The one-dimensional soft-Coulomb model of Li⁺

Two electrons on a continuous line repel by w(r) = 1/√(r² + 0.25), in atomic units. A nucleus of charge 3 attracts each with v(x) = −3/√(x² + 0.25). E is the lowest singlet, and E′ the second singlet.

Bounds, including those on v and orbital energies, are rounded outwards (lower ones down, upper ones up). Gaps come from the printed numbers.

Cutting the line at ±8 with Neumann conditions can only lower E, and v ≥ −0.375 outside. With one or two electrons out there, their repulsion dropped and the rest bounded as below, the energy is at least −4.280 − 0.375 = −4.655 or −2 × 0.375 = −0.750. So a lower bound for |x| < 8 holds on the whole line, up to −4.655.

At the nucleus, v(0) = −6. Inside the cuts, orbitals 1 to 7 have energies of at least −4.280, −2.034, −1.178, −0.751, −0.532, −0.411, −0.296. Dropping w gives E ≥ −2 × 4.280 = −8.560.

A preliminary trial state gives E ≤ −7.13. Bazley's inequality w ≥ P[P(w + c)⁻¹P]⁻¹P − c holds for any projection P and shift c > 0. If P keeps the orbital products with energy under the cutoff −7.13 + c, all others stay at or above −7.13, and a finite matrix gives the bound. For the orbitals (1,1) alone, ⟨w⟩ ≈ 1.464 would become 1/0.4829 − 0.7 ≈ 1.371 at c = 0.7. The cutoff −6.43 keeps one singlet and gives −7.188. The best trial state's main configurations in the first eight orbitals have these uncertified weights.
orbitals | energy | in that matrix's lowest state | in the best trial state (hard-wall orbitals)
(1,1) | −2 × 4.280 = −8.560 | 1.0000 | 0.9889
(1,3) | −4.280 − 1.178 = −5.458 | left out | 0.0060
(2,2) | −2 × 2.034 = −4.068 | left out | 0.0023
(1,5) | −4.280 − 0.532 = −4.812 | left out | 0.0007
(1,7) | −4.280 − 0.296 = −4.576 | left out | 0.0005
(2,4) | −2.034 − 0.751 = −2.785 | left out | 0.0002
all others | – | under 0.0005 | 0.0014

Rayleigh–Ritz with walls at ±8 gives upper bounds, and gaps are relative to w's effect, 1.43.
c | cutoff | Neumann states | lower | upper | gap | time
0.7 | −6.43 | 1 | −7.188 | −7.093 | 6.6% | 30 ms
2 | −5.13 | 3 | −7.151 | −7.109 | 2.9% | 30 ms
3 | −4.13 | 9 | −7.141 | −7.113 | 2.0% | 40 ms
5 | −2.13 | 22 | −7.1357 | −7.1279 | 0.55% | 40 ms
10 | 2.87 | 125 | −7.1334 | −7.1317 | 0.12% | 60 ms
30 | 22.87 | 550 | −7.132900 | −7.132858 | 0.0029% | 0.40 s
So −7.132900 ≤ E ≤ −7.132858. Removing one electron leaves Li²⁺ in [−4.27912, −4.27911], costing 2.853738 to 2.853790.

The same method encloses the other state.
state | bound without w (inside the cuts) | main orbitals and weight | lower | upper | minus E
second singlet | −6.314 | (1,2), 89% | −5.232368 | −5.232353 | [1.900490, 1.900547]

Heavier nuclei give:
nuclear charge | E | E′ − E
4 | [−10.37671, −10.37665] | [2.57599, 2.57607]
5 | [−13.71357, −13.71350] | [3.17215, 3.17226]
7 | [−20.56542, −20.56533] | [4.21644, 4.21658]